He in a trap, lowest ³Pᵉ state: a two-sided bound from Temple's inequality, and the terms that raise the lower bound

Electrons 1 and 2 move around a fixed nucleus of charge 2. Their distances from it are a and b, and from each other u, and ∇ acts on the coordinates of both. A harmonic trap of frequency 1.5 pulls both towards the nucleus. E is the lowest level with orbital angular momentum 1 and even parity. In atomic units
  H = −∇²/2 + V, with V = −2/a − 2/b + 1/u + 9a²/8 + 9b²/8.
The task is to bound E from both sides, without a basis set. Proved bounds are rounded outwards at each step, starting from unrounded values. The window and the final percentages come from the printed energies, and a number after “at most” is rounded up.

Use Hylleraas's coordinates s = a + b, t = a − b and u. Let p = ab, and let c = (a² + b² − u²)/(2ab) be the cosine of the angle at the nucleus. So V = 1/u − 2s/p + 9s²/16 + 9t²/16, and the configurations are |t| ≤ u ≤ s. The Cartesian coordinates x₁, y₁, x₂, y₂ are measured from the nucleus. The lowest state with angular momentum 0 about the z axis is unique and has no nodes beyond those that its symmetry forces, so it is χ times a function of s, t and u that is even in t, where χ = x₁y₂ − y₁x₂. As ∇²χ = 0, ∇²(χf) = χΔf, where Δf = ∇²f + 2∇χ·∇f/χ. Then
  |∇s|² = 2, |∇t|² = 2, |∇u|² = 2, ∇s·∇t = 0, ∇s·∇u = s(1 − c)/u, ∇t·∇u = t(1 + c)/u, Δs = 4s/p, Δt = −4t/p, Δu = 8/u.

Let E₁ be the next level among states of this form, or the start of their continuum if there is none. On these states (H − E)(H − E₁) ≥ 0, as no level lies between. For a trial state with mean ⟨H⟩ < E₁ and variance σ² = ⟨H²⟩ − ⟨H⟩², that gives
  ⟨H⟩ − σ²/(E₁ − ⟨H⟩) ≤ E ≤ ⟨H⟩ (Temple's inequality).
E₁ may be replaced by a proved lower bound that is still above ⟨H⟩, but not by a variational estimate, which is too high. So first bound E₁ from below.

Leaving out the nonnegative term 1/u can only lower each level. Share the kinetic energy between K = −κ∇²/2 − 2/a − 2/b and L = −η²∇²/2 + 9a²/8 + 9b²/8, with κ + η² = 1.
Take K first. The two particles then move independently in hydrogen-like orbitals of energy −2/(κn²), and the two lowest states of this symmetry are 2p² and 2p3p. So its two lowest levels are at least K₀ = −1/κ and K₁ = −13/(18κ).
Now take L. This is an oscillator of frequency 1.5η in six dimensions, in which the two lowest states of this symmetry have 2 and 4 quanta. So its two lowest levels are at least L₀ = 7.5η and L₁ = 10.5η.
By Weyl's inequality, E₁ is at least K₁ + L₀ and at least K₀ + L₁. Scan η from 0 to 0.95 in steps of 0.05. Some of the results, including the best, are:
  η | K₁ + L₀ | K₀ + L₁
  0 | −0.73 | −1.00
  0.3 | 1.45 | 2.05
  0.6 | 3.37 | 4.73
  0.9 | 2.94 | 4.18
  0.8 | 3.99 | 5.62
The best is η = 0.8, which proves E₁ ≥ 5.62.

So use E₁ ≥ 5.62. Now take ψ = χP exp(−S). For any function g,
  H(χg exp(−S)) = χ(Wg + ∇S·∇g − Δg/2) exp(−S), with W = V + ΔS/2 − |∇S|²/2.
The variance is the mean square of Hψ/ψ − ⟨H⟩, the deviation of the local energy. Each round shows how much of it lies in a few regions, but chooses its term by scanning a fixed list of 29 terms for P and 4 for S. A constant in a denominator is tried at two values, and the better is used. Terms are ranked by the lower bound that they give. The best term, one of the next four, the one with the lowest ⟨H⟩ and a few drawn at random are shortlisted and optimized more thoroughly, and the best of them is kept. A large variational calculation, which is no part of the proof, is done first to set the regions and the constants, to measure gains and to judge when to stop.
The tables below are only computed. Those of the shortlists use unrounded values, and leave out near-ties with the best. For each state that is kept, P is optimized again after S is rounded, and ⟨H⟩ and σ² are enclosed by quadrature with rigorous error bounds.

Start with S = 2.2s and P = 1. The local energy is
  W = 1/u − 4.84 + 2.4s/p + 0.5625s² + 0.5625t²,
so its mean and variance follow from those of its terms, which are shown rounded:
  term | mean | covariances with the terms so far
  1/u | 0.72187 | 0.1242
  s/p | 2.20000 | 0.1765, 0.8067
  s² | 5.6818 | −0.746, −2.273, 13.50
  t² | 0.51653 | −0.0959, 0.0000, 1.227, 0.6937
Then ⟨H⟩ ≈ 4.6484 and σ² ≤ 3.81. Temple's correction is at most 3.81/0.971 ≤ 3.93, which proves 0.71 ≤ E ≤ 4.649.

Round 1. Of six regions, which may overlap, those with the most variance are:
  region | probability | share of σ² | mean deviation there
  min(a, b) < 0.5 | 14% | 48% | 2.5
  s < 1.5 | 13% | 30% | 1.6
  max(a, b) > 2 | 12% | 36% | 2.6
With S = αs, some shortlisted terms for P have these values of ∇S·∇g − Δg/2:
  g = s³: −6s − 6s³/p + 6αs²
  g = t⁶: 12t⁶/p − 30t⁴
With all the parameters optimized again for each shortlisted term:
  term | its coefficient | ⟨H⟩ | σ² | lower bound
  s² + t² in S | 0.29 | 4.2369 | 0.0780 | 4.181
  s³ in P | −0.0064 | 4.5506 | 2.81 | 1.92
  1/(2 + 0.5s + 0.5t) + 1/(2 + 0.5s − 0.5t) in P | −1.1 | 4.4102 | 1.42 | 3.237
  t⁶ in P | −0.00032 | 4.6437 | 3.67 | 0.89
Keep s² + t² in S. Rounded, S = 0.84s + 0.295(s² + t²) and P = 1.
Then ⟨H⟩ ≈ 4.23694 and σ² ≤ 0.0781. Temple's correction is at most 0.0781/1.38 ≤ 0.0566, which proves 4.1803 ≤ E ≤ 4.2370.

Round 2. Of six regions, which may overlap, those with the most variance are:
  region | probability | share of σ² | mean deviation there
  u < 0.8 | 6% | 55% | 0.68
  s < 1.5 | 10% | 27% | 0.12
  c > 0.6 | 10% | 59% | 0.50
With S = αs + β(s² + t²), some shortlisted terms for P have these values of ∇S·∇g − Δg/2:
  g = st⁴: −12st² + 6st⁴/p + 2αt⁴ + 20βst⁴
  g = u: −4/u + αs(1 − c)/u + 2βs²(1 − c)/u + 2βt²(1 + c)/u
  g = u²/s: −2(4 + c)/s − 2u²/s³ + 2u²/(sp) + 2α(1 − c) − 2αu²/s² + 4βs(1 − c) + 4βt²(1 + c)/s − 4βu²/s
With all the parameters optimized again for each shortlisted term:
  term | its coefficient | ⟨H⟩ | σ² | lower bound
  u/(5 + s) in P | 1.3 | 4.22699 | 0.00628 | 4.2225
  st⁴ in P | no gain (meaning under about 1% of what is left to gain)
  u in P | 0.19 | 4.22726 | 0.00735 | 4.2220
  u²/s in P | 0.13 | 4.22820 | 0.0228 | 4.2118
Keep u/(5 + s) in P. Rounded, S = 0.86s + 0.307(s² + t²) and P = 1 + 1.3u/(5 + s).
Then ⟨H⟩ ≈ 4.227011 and σ² ≤ 0.00638. Temple's correction is at most 0.00638/1.39 ≤ 0.00459, which proves 4.22242 ≤ E ≤ 4.22702.

Round 3. Of six regions, which may overlap, those with the most variance are:
  region | probability | share of σ² | mean deviation there
  min(a, b) < 0.5 | 9% | 34% | −0.04
  s < 1.5 | 10% | 31% | 0.03
  max(a, b) > 2 | 3% | 24% | 0.18
With S = αs + β(s² + t²), some shortlisted terms for P have these values of ∇S·∇g − Δg/2:
  g = st²u: −st²(7 + c)/u − 2su + 2st²u/p + αs²t²(1 − c)/u + 2αt²u + 2βs³t²(1 − c)/u + 2βst⁴(1 + c)/u + 12βst²u
  g = u²: −10 + 2αs(1 − c) + 4βs²(1 − c) + 4βt²(1 + c)
  g = u³/s: −3u(5 + c)/s − 2u³/s³ + 2u³/(sp) − 2αu³/s² + 3αu(1 − c) + 6βsu(1 − c) + 6βt²u(1 + c)/s − 4βu³/s
  g = u³: −18u + 3αsu(1 − c) + 6βs²u(1 − c) + 6βt²u(1 + c)
  g = t²u: −2t²(3 + c)/u − 2u + 4t²u/p + αst²(1 − c)/u + 2βs²t²(1 − c)/u + 2βt⁴(1 + c)/u + 8βt²u
With all the parameters optimized again for each shortlisted term:
  term | its coefficient | ⟨H⟩ | σ² | lower bound
  st²u in P | −0.0044 | 4.226877 | 0.00482 | 4.22342
  u² in P | −0.012 | 4.226892 | 0.00565 | 4.22284
  u³/s in P | −0.0094 | 4.226887 | 0.00559 | 4.22288
  u³ in P | −0.0031 | 4.226884 | 0.00556 | 4.22289
  t²u in P | −0.0069 | 4.226983 | 0.00586 | 4.22278
  1/(0.5 + 0.5s + 0.5t) + 1/(0.5 + 0.5s − 0.5t) in P | 0.16 | 4.226569 | 0.00202 | 4.22512
Keep 1/(0.5 + 0.5s + 0.5t) + 1/(0.5 + 0.5s − 0.5t) in P. Rounded, S = 0.71s + 0.33(s² + t²) and P = 1 + 1.5u/(5 + s) + 0.16(1/(0.5 + 0.5s + 0.5t) + 1/(0.5 + 0.5s − 0.5t)).
Then ⟨H⟩ ≈ 4.226563 and σ² ≤ 0.00206. Temple's correction is at most 0.00206/1.39 ≤ 0.00149, which proves 4.22507 ≤ E ≤ 4.22657.

Round 4. Of six regions, which may overlap, those with the most variance are:
  region | probability | share of σ² | mean deviation there
  u < 0.8 | 5% | 25% | 0.039
  min(a, b) < 0.5 | 9% | 25% | −0.025
  c > 0.6 | 9% | 34% | −0.013
With S = αs + β(s² + t²), some shortlisted terms for P have these values of ∇S·∇g − Δg/2:
  g = st²: −2s + 2st²/p + 2αt² + 12βst²
  g = s: −2s/p + 2α + 4βs
  g = u³/s²: −6u(2 + c)/s² − 6u³/s⁴ + 4u³/(s²p) + 3αu(1 − c)/s − 4αu³/s³ + 6βt²u(1 + c)/s² − 8βu³/s² + 6βu(1 − c)
With all the parameters optimized again for each shortlisted term:
  term | its coefficient | ⟨H⟩ | σ² | lower bound
  st² in P | 0.0018 | 4.226557 | 0.00198 | 4.22514
  s in P | no gain
  u²/s in P | −0.059 | 4.226410 | 8.92×10⁻⁴ | 4.22577
  u³/s² in P | −0.031 | 4.226430 | 0.00106 | 4.22567
Keep u²/s in P. Rounded, S = 0.71s + 0.328(s² + t²) and P = 1 + 2u/(5 + s) + 0.18(1/(0.5 + 0.5s + 0.5t) + 1/(0.5 + 0.5s − 0.5t)) − 0.06u²/s.
Then ⟨H⟩ ≈ 4.2264071 and σ² ≤ 8.98×10⁻⁴. Temple's correction is at most 8.98×10⁻⁴/1.39 ≤ 6.47×10⁻⁴, which proves 4.225760 ≤ E ≤ 4.226408.

Round 5. Of six regions, which may overlap, those with the most variance are:
  region | probability | share of σ² | mean deviation there
  min(a, b) < 0.5 | 9% | 45% | −0.030
  s < 1.5 | 10% | 27% | 0.009
  max(a, b) > 2 | 3% | 26% | 0.063
With S = αs + β(s² + t²), some shortlisted terms for P have these values of ∇S·∇g − Δg/2:
  g = t²: −2 + 4t²/p + 8βt²
  g = t²u²: −2t²(7 + 2c) − 2u² + 4t²u²/p + 2αst²(1 − c) + 4βs²t²(1 − c) + 4βt⁴(1 + c) + 8βt²u²
  g = t⁴u: −4t⁴(2 + c)/u − 12t²u + 8t⁴u/p + αst⁴(1 − c)/u + 2βs²t⁴(1 − c)/u + 2βt⁶(1 + c)/u + 16βt⁴u
With all the parameters optimized again for each shortlisted term:
  term | its coefficient | ⟨H⟩ | σ² | lower bound
  t² in P | 0.010 | 4.226393 | 7.50×10⁻⁴ | 4.22586
  t²u² in P | −0.0011 | 4.226413 | 8.63×10⁻⁴ | 4.22579
  t⁴u in P | no gain
  u³/s in P | no gain
  t²/(1 + u) in P | 0.034 | 4.226385 | 6.33×10⁻⁴ | 4.22593
Keep t²/(1 + u) in P. Rounded, S = 0.7s + 0.331(s² + t²) and P = 1 + 1.9u/(5 + s) + 0.166(1/(0.5 + 0.5s + 0.5t) + 1/(0.5 + 0.5s − 0.5t)) − 0.05u²/s + 0.03t²/(1 + u).
Then ⟨H⟩ ≈ 4.2263843 and σ² ≤ 6.46×10⁻⁴. Temple's correction is at most 6.46×10⁻⁴/1.39 ≤ 4.65×10⁻⁴, which proves 4.225919 ≤ E ≤ 4.226385.

Round 6. Of six regions, which may overlap, those with the most variance are:
  region | probability | share of σ² | mean deviation there
  min(a, b) < 0.5 | 9% | 39% | −0.029
  s < 1.5 | 10% | 28% | −0.010
  max(a, b) > 2 | 3% | 27% | 0.055
With S = αs + β(s² + t²), some shortlisted terms for P have these values of ∇S·∇g − Δg/2:
  g = s²: −2 − 4s²/p + 4αs + 8βs²
  g = t²/u: 2t²(2 + c)/u³ − 2/u + 4t²/(up) + αst²(c − 1)/u³ + 2βs²t²(c − 1)/u³ − 2βt⁴(1 + c)/u³ + 8βt²/u
With all the parameters optimized again for each shortlisted term:
  term | its coefficient | ⟨H⟩ | σ² | lower bound
  u³/s in P | no gain
  s² in P | 0.011 | 4.2263800 | 5.78×10⁻⁴ | 4.225965
  u² in P | no gain
  st² in P | −0.0090 | 4.2263644 | 4.02×10⁻⁴ | 4.226076
  st²u in P | −0.0026 | 4.2263637 | 4.10×10⁻⁴ | 4.226069
  t²/u in P | 0.0073 | 4.2263836 | 6.26×10⁻⁴ | 4.225934
Keep st² in P, although st²u in P gives a lower ⟨H⟩. Rounded, S = 0.73s + 0.326(s² + t²) and P = 1 + 1.8u/(5 + s) + 0.125(1/(0.5 + 0.5s + 0.5t) + 1/(0.5 + 0.5s − 0.5t)) − 0.05u²/s + 0.07t²/(1 + u) − 0.0086st².
Then ⟨H⟩ ≈ 4.2263656 and σ² ≤ 4.12×10⁻⁴. Temple's correction is at most 4.12×10⁻⁴/1.39 ≤ 2.97×10⁻⁴, which proves 4.226068 ≤ E ≤ 4.226366.
Only six rounds were planned, so stop here.

The window is 3.0×10⁻⁴ wide. The large variational calculation gives E ≈ 4.226333 and E₁ ≤ 7.46 (computed). So 89% of the window lies below E, and a better bound on E₁ could cut Temple's correction by at most 57%.